Band minimum with Rashba spin–orbit coupling, in a rectangular lattice with plane group p2gg

A spin-½ particle in the infinite plane has H = p² + 0.3 p₁σy − 0.3 p₂σx + V, where p₁ and p₂ are the components of −i∇ along ∇x and across it (on the side of ∇y), and

V = −0.5 C₁ − 0.3 C₂
C₁ = cos x cos y
C₂ = sin x sin 2y

The coordinates are the phases bᵢ·r of the cell's reciprocal basis, so ∇² = ∂x² + 0.5∂y², with energies in units of ħ²b₁²/2m. Reciprocal vectors G = (h, j) have integer entries, and |G|² = h² + 0.5j². Bound its least energy E₁ over all Bloch vectors.

Bounds are rounded outwards (lower ones down, upper ones up), and squared distances are rounded up. Percentages come from the printed numbers.

Term by term V ≥ −(0.5×1 + 0.3×1) = −0.8, and subdividing the cell proves V ≥ v = −0.509. First bound E₀, the least energy of p² + V, whose eigenfunction is positive and so fully symmetric.

function | t = p² | mean square
f₁ = 1 | 0 | 1
f₂ = cos x cos y | 1.5 | 1/4
f₃ = cos 2y | 2 | 1/2
f₄ = sin x sin 2y | 3 | 1/4
f₅ = cos 2x | 4 | 1/2
f₆ = sin 2x sin y | 4.5 | 1/4
f₇ = cos 2x cos 2y | 6 | 1/4
f₈ = sin 2x sin 3y | 8.5 | 1/4

C₁f₁ = f₂
C₂f₁ = f₄
Vf₁ = −0.5 f₂ − 0.3 f₄
C₁f₂ = (1/4) f₁ + (1/4) f₃ + (1/4) f₅ + (1/4) f₇
C₂f₂ = (1/4) f₆ + (1/4) f₈
Vf₂ = −0.125 f₁ − 0.125 f₃ − 0.125 f₅ − 0.075 f₆ − 0.125 f₇ − 0.075 f₈

Orthogonal to f₁ and f₂, p² + V ≥ t + v ≥ 2 − 0.509 = 1.491. So E = −0.051 is a lower bound if the Schur complement of p² + V − E on f₁ and f₂ is nonnegative. Each other function lowers that by at most the product of its couplings over t + v − E, which leaves [[a, b], [b, c]], with
a = 0.051 − 0.0225/2.542 ≥ 0.0421
c = 0.38775 − 0.0078125/1.542 − 0.0078125/3.542 − (9/6400)/4.042 − (1/256)/5.542 − (9/6400)/8.042 ≥ 0.3792
b = −0.125
As a > 0 and ac ≥ b², E₀ ≥ −0.051. From above, f₁ + u f₂ has energy (−0.25 u + 0.375 u²)/(1 + 0.25 u²), and u = 0.32 gives E₀ ≤ −0.040. More functions give −0.04848 ≤ E₀ ≤ −0.04847.

Without V the least energy is min [p² − 0.3 |p|] = −0.0225, so E₁ ≥ −0.5315. Multiplying the minimizing spinor plane wave by that eigenfunction gives E₁ ≤ E₀ − 0.0225 ≤ −0.0709. Completing squares, H = (p₁ + 0.15σy)² + (p₂ − 0.15σx)² − 0.045 + V. A gauge field, even a matrix one, can't bring the kinetic energy below that of the spinor's modulus, so this diamagnetic inequality gives E₁ ≥ E₀ − 0.045 ≥ −0.0935. Or give a share s of p² to the spin terms and the rest to V, and add the two parts' least energies. These rows include the best of s = 0.1, 0.2, …, 0.9:

s | spin part ≥ | lattice part ≥ | E₁ ≥
0.2 | −0.1125 | −0.0602 | −0.1727
0.4 | −0.0563 | −0.0789 | −0.1352
0.6 | −0.0375 | −0.1134 | −0.1509

V's symmetries, with the spin turned to match, and time reversal leave 1/4 of the zone, a quadrilateral with corners Γ = (0, 0), Y = (0, 1/2), X = (1/2, 0) and S = (1/2, 1/2). Keep 86 spinor waves, and use H ≥ p² − 0.3 |p| − 0.509 on the rest, with |p| ≥ |G| − max |k|, in a Schur complement at energy 0.4, to get a lower matrix. Cut the domain into cells, and let μ be the lower matrix's least eigenvalue at k, which is at most the lowest band there. For any point c, μ − |k − c|² is concave in k, so its least value at the corners bounds the whole cell. With rounded entries, eight triangles give E₁ ≥ −0.0786:

corners | μ there | c | squared distance to c | least difference
Γ, (0, 1/4), (1/8, 1/8) | −0.0513, −0.0721, −0.0722 | (0.06, 0.19) | 0.0217, 0.0054, 0.0064 | −0.0786
Γ, (1/4, 0), (1/4, 1/4) | −0.0513, −0.0631, −0.0495 | (0.15, 0.07) | 0.0250, 0.0125, 0.0262 | −0.0763
(0, 1/4), Y, (1/4, 1/4) | −0.0721, −0.0338, −0.0495 | (0.08, 0.25) | 0.0064, 0.0377, 0.0289 | −0.0785
(1/8, 1/8), (0, 1/4), (1/8, 1/4) | −0.0722, −0.0721, −0.0683 | (0.06, 0.19) | 0.0064, 0.0054, 0.0061 | −0.0786
(1/8, 1/8), (1/8, 1/4), (1/4, 1/4) | −0.0722, −0.0683, −0.0495 | (0.12, 0.16) | 0.0007, 0.0041, 0.0210 | −0.0729
(1/4, 0), X, (1/4, 1/4) | −0.0631, 0.0361, −0.0495 | (0.25, 0.07) | 0.0025, 0.0650, 0.0162 | −0.0657
(1/4, 1/4), Y, S | −0.0495, −0.0338, 0.1152 | (0.15, 0.35) | 0.0150, 0.0338, 0.1338 | −0.0676
(1/4, 1/4), X, S | −0.0495, 0.0361, 0.1152 | (0.26, 0.24) | 0.0002, 0.0864, 0.0914 | −0.0503

Ritz's value at about (0, 0.213), found by the bisection below, gives E₁ ≤ −0.072702. The slack is the distance to the best upper bound, as a share of E₀ − E₁ ≈ 0.0242. Now bisect the worst cell repeatedly, each half keeping its parent's bound if that is better. Here the corner values and distances aren't rounded.

method | E₁ ≥ | slack | time
diamagnetic | −0.0935 | 86% | –
sharing, s = 0.4 | −0.1352 | 258% | –
two triangles | −0.0846 | 49% | 14 ms
eight triangles | −0.0785 | 24% | 84 ms
30 triangles | −0.0738 | 4.5% | 0.4 s
120 triangles | −0.072706 | 0.017% | 1.4 s

So −0.072706 ≤ E₁ ≤ −0.072702. At Γ the band is at least −0.0513, so the minimum isn't there. The spin terms gain between 1.07 and 1.08 times what they do without V. At other couplings:

spin–orbit terms times | E₀ − E₁ | without V | a near-best k
0.5 | [0.0060, 0.0061] | 0.0056 | (0, 0.11)
1 | [0.0242, 0.0243] | 0.0225 | (0, 0.21)
1.5 | [0.0547, 0.0548] | 0.0506 | (0, 0.32)